Euler–Rayleigh sums for a finite-range well in five dimensions

(a) A particle in five dimensions has H = p² − λv, with ħ = 1, v = 2 − r³ for r < 1 and v = 0 beyond. Enclose the coupling λ₁ above which it has a negative level with angular momentum ℓ = 3. Also bound the next such coupling λ₂ with the same symmetry.
(b) As in (a), with v = 4 − r³ in place of 2 − r³.

Bounds are rounded outwards (lower ones down, upper ones up). Gaps and percentages come from the rounded numbers as printed.

(a) Writing ψ = r³Yf(r), with Y a spherical harmonic, makes f a radial function in 11 dimensions, with ∇²f = f″ + 10f′/r and weight r¹⁰. At zero energy f ∝ 1/r⁹ outside, so f′(1) = −9f(1). The regular solution of −∇²f = λvf is Σ(−λ)ᵏfₖ, with f₀ = 1, and each rⁿ in vfₖ puts rⁿ⁺²/((n + 2)(n + 11)) into fₖ₊₁. With cₖ = fₖ(1) + fₖ′(1)/9, Σ(−λ)ᵏcₖ is entire of order ½ and equals Π(1 − λ/λⱼ). Newton's identities give sₖ = Σλⱼ⁻ᵏ, and sₖ^(−1/k) < λ₁ < sₖ₋₁/sₖ.

Order 1:
  f₁ = r²/11 − r⁵/70
  c₁ = 1/9 − 1/45 = 4/45
  s₁ = c₁ = 4/45
so λ₁ ≥ 11.2.

Order 2:
  f₂ = r⁴/286 − 23r⁷/21560 + r¹⁰/13300
  c₂ = 1/198 − 46/24255 + 1/6300 = 1607/485100
  s₂ = c₁s₁ − 2c₂ = 16/2025 − 1607/242550 = 557/436590
so λ₁ ≥ 27.9 and λ₁ ≤ 69.7.

Order 3:
  f₃ = r⁶/12870 − 263r⁹/7567560 + 277r¹²/57349600 − r¹⁵/4788000
  c₃ = 1/7722 − 263/3783780 + 277/24578400 − 1/1795500 = 338879/4792788000
  s₃ = c₁s₂ − c₂s₁ + 3c₃ = 1114/9823275 − 1607/5457375 + 338879/1597596000 = 68899/2218376160
so λ₁ ≥ 31.8 and λ₁ ≤ 41.1.

So 31.8 ≤ λ₁ ≤ 41.1, a gap of 28% of λ₁ itself. Numerically (uncertified) λ₁ ≈ 33.44. On the same scale the lower bounds 11.2, 27.9 and 31.8 miss it by 67%, 17% and 4.9%, and the upper bounds 69.7 and 41.1 by 108% and 23%.

Removing the first term from s₃, which works best, gives λ₂ ≥ (68899/2218376160 − 1/41.1³)^(−1/3) ≥ 39.1, against about 67.4 (uncertified).

(b) Order 1:
  f₁ = 2r²/11 − r⁵/70
  c₁ = 2/9 − 1/45 = 1/5
  s₁ = c₁ = 1/5
so λ₁ ≥ 5.

Order 2:
  f₂ = 2r⁴/143 − 23r⁷/10780 + r¹⁰/13300
  c₂ = 2/99 − 92/24255 + 1/6300 = 893/53900
  s₂ = c₁s₁ − 2c₂ = 1/25 − 893/26950 = 37/5390
so λ₁ ≥ 12 and λ₁ ≤ 29.2.

Order 3:
  f₃ = 4r⁶/6435 − 263r⁹/1891890 + 277r¹²/28674800 − r¹⁵/4788000
  c₃ = 4/3861 − 263/945945 + 277/12289200 − 1/1795500 = 5607241/7189182000
  s₃ = c₁s₂ − c₂s₁ + 3c₃ = 37/26950 − 893/269500 + 5607241/2396394000 = 71/177840
so λ₁ ≥ 13.58 and λ₁ ≤ 17.2.

So 13.58 ≤ λ₁ ≤ 17.20, a gap of 26% of λ₁ itself. Numerically (uncertified) λ₁ ≈ 14.176. On the same scale the lower bounds 5.00, 12.00 and 13.58 miss it by 65%, 15% and 4.2%, and the upper bounds 29.20 and 17.20 by 106% and 21%.

Removing the first term from s₃, which works best, gives λ₂ ≥ (71/177840 − 1/17.2³)^(−1/3) ≥ 17, against about 30.0 (uncertified).